Lowest level of a polyomino of 13 squares with free and hard walls

· A B · ·
· C D E F
G H I · ·
J K L · ·
· · M · ·

In the union of these 13 unit squares, a particle has the energy ∫|∇ψ|² + ∮αψ², so that ∂ψ/∂n + αψ = 0 on the boundary. Here α = ∞ (hard, ψ = 0) along the left of M and the top of EF; and α = 0 (free, or Neumann) on every other wall. Bound the lowest eigenvalue λ, in the continuum. Then bound the probabilities of some well-occupied squares.

Bounds, including those on probabilities, are rounded outwards (lower ones down, upper ones up). Gaps and the probabilities' ranges come from the printed bounds.

Along a straight run of squares, the energy per unit probability is at least the lowest level of an interval with the same length and end coefficients.

direction | runs | length | α at the ends | level ≥
along x | AB | 2 | 0, 0 | 0
along x | CDEF | 4 | 0, 0 | 0
along x | GHI, JKL | 3 | 0, 0 | 0
along x | M | 1 | 0, ∞ | 2.467
along y | ACHK | 4 | 0, 0 | 0
along y | BDILM | 5 | 0, 0 | 0
along y | E, F | 1 | 0, ∞ | 2.467
along y | GJ | 2 | 0, 0 | 0

No square's two runs are cheaper than A's, so slicing gives only λ ≥ 0.

From above, try a piecewise bilinear ψ with these corner values:

 · 14 11 10  ·  ·
 · 14 12  0  0  0
19 16 12  7  1  0
19 16 11  8  ·  ·
19 16  0  4  ·  ·
 ·  ·  0  1  ·  ·

Summed over A to M, ∫|∇ψ|² = (40 + 496 + 64 + 556 + 186 + 4 + 54 + 124 + 100 + 54 + 964 + 388 + 60)/6 = 515 and ∫ψ² = (5872 + 2668 + 6592 + 2428 + 228 + 4 + 11052 + 6868 + 3298 + 11052 + 4612 + 1372 + 84)/36 = 9355/6. So λ ≤ 618/1871 ≤ 0.3304.

Hersch's method gives each shared edge its own number p, and adds p∫ψ² over that edge to the energy on one side and −p∫ψ² on the other, which changes nothing in total. Each square then separates into intervals with these Robin coefficients at their ends (α at walls), and λ is at least the lowest square's level. The table gives each interval's two coefficients and its ground state, with rounded constants and coordinates measured within the square, and adds up the exact levels, each rounded down.

square | x ends: ground state | y ends: ground state | level ≥
A | (0, 0.15): cos(0.378x) | (0, 0): 1 | 0.142
B | (−0.15, 0): cosh(0.397(1−x)) | (0.33, 0): cos(0.545(1−y)) | −0.158 + 0.296 = 0.138
C | (0, 0.17): cos(0.401x) | (−0.02, 0): cosh(0.142(1−y)) | 0.160 − 0.021 = 0.139
D | (−0.17, 1.51): sin(0.858(1−x) + 0.52) | (−0.24, −0.33): cosh(0.775y − 0.32) | 0.736 − 0.601 = 0.135
E | (−1.51, 1.38): cosh(1.52(1−x) + 1.5) | (0, ∞): cos(πy/2) | −2.301 + 2.467 = 0.166
F | (−1.38, 0): cosh(1.52(1−x)) | (0, ∞): cos(πy/2) | −2.308 + 2.467 = 0.159
G | (0, 0.14): cos(0.366x) | (0.01, 0): cos(0.0998(1−y)) | 0.133 + 0.009 = 0.142
H | (−0.14, 0.23): cos(0.237x + 0.53) | (0.07, 0.02): cos(0.298y − 0.23) | 0.056 + 0.088 = 0.144
I | (−0.23, 0): cosh(0.499(1−x)) | (0.16, 0.24): cos(0.621y − 0.25) | −0.249 + 0.385 = 0.136
J | (0, 0.16): cos(0.390x) | (0, −0.01): cosh(0.100y) | 0.151 − 0.011 = 0.140
K | (−0.16, 0.47): cos(0.461x + 0.33) | (0, −0.07): cosh(0.268y) | 0.212 − 0.072 = 0.140
L | (−0.47, 0): cosh(0.744(1−x)) | (1.38, −0.16): sin(0.837y + 0.55) | −0.554 + 0.700 = 0.146
M | (∞, 0): sin(πx/2) | (0, −1.38): cosh(1.52y) | 2.467 − 2.308 = 0.159

Hence λ ≥ 0.135, set by D. Subdividing tightens this. Each row below uses the optimal p on its grid for the lower bound, and Rayleigh–Ritz with piecewise biquadratic functions for the upper one. Graded parts grow as 1:3:5:… from both ends.

parts per side | numbers p | functions | lower | upper | gap/upper | time
1 | 16 | 65 | 0.141 | 0.258 | 45% | 10 ms
2 equal | 84 | 235 | 0.162 | 0.240 | 33% | 30 ms
4 graded | 376 | 887 | 0.187 | 0.224 | 17% | 60 ms
8 graded | 1584 | 3439 | 0.201 | 0.217 | 7.4% | 0.2 s
16 graded | 6496 | 13535 | 0.2079 | 0.2144 | 3.0% | 0.8 s

Add a potential ±v where the ground state has probability P. As a trial state it gives λ(±v) ≤ λ ± vP, so with λ ≤ 0.2144, Hersch's lower bounds on λ(+v) and λ(−v) confine P.

place | v | λ(+v) ≥ | λ(−v) ≥ | proved range of P | best trial state
G | 0.5 | 0.2715 | 0.1048 | 11.4% to 22.0% | 16.6%
J | 0.5 | 0.2660 | 0.1024 | 10.3% to 22.4% | 15.9%
H | 1 | 0.3071 | 0.0718 | 9.2% to 14.3% | 11.7%
C | 0.5 | 0.2538 | 0.1432 | 7.8% to 14.3% | 11.0%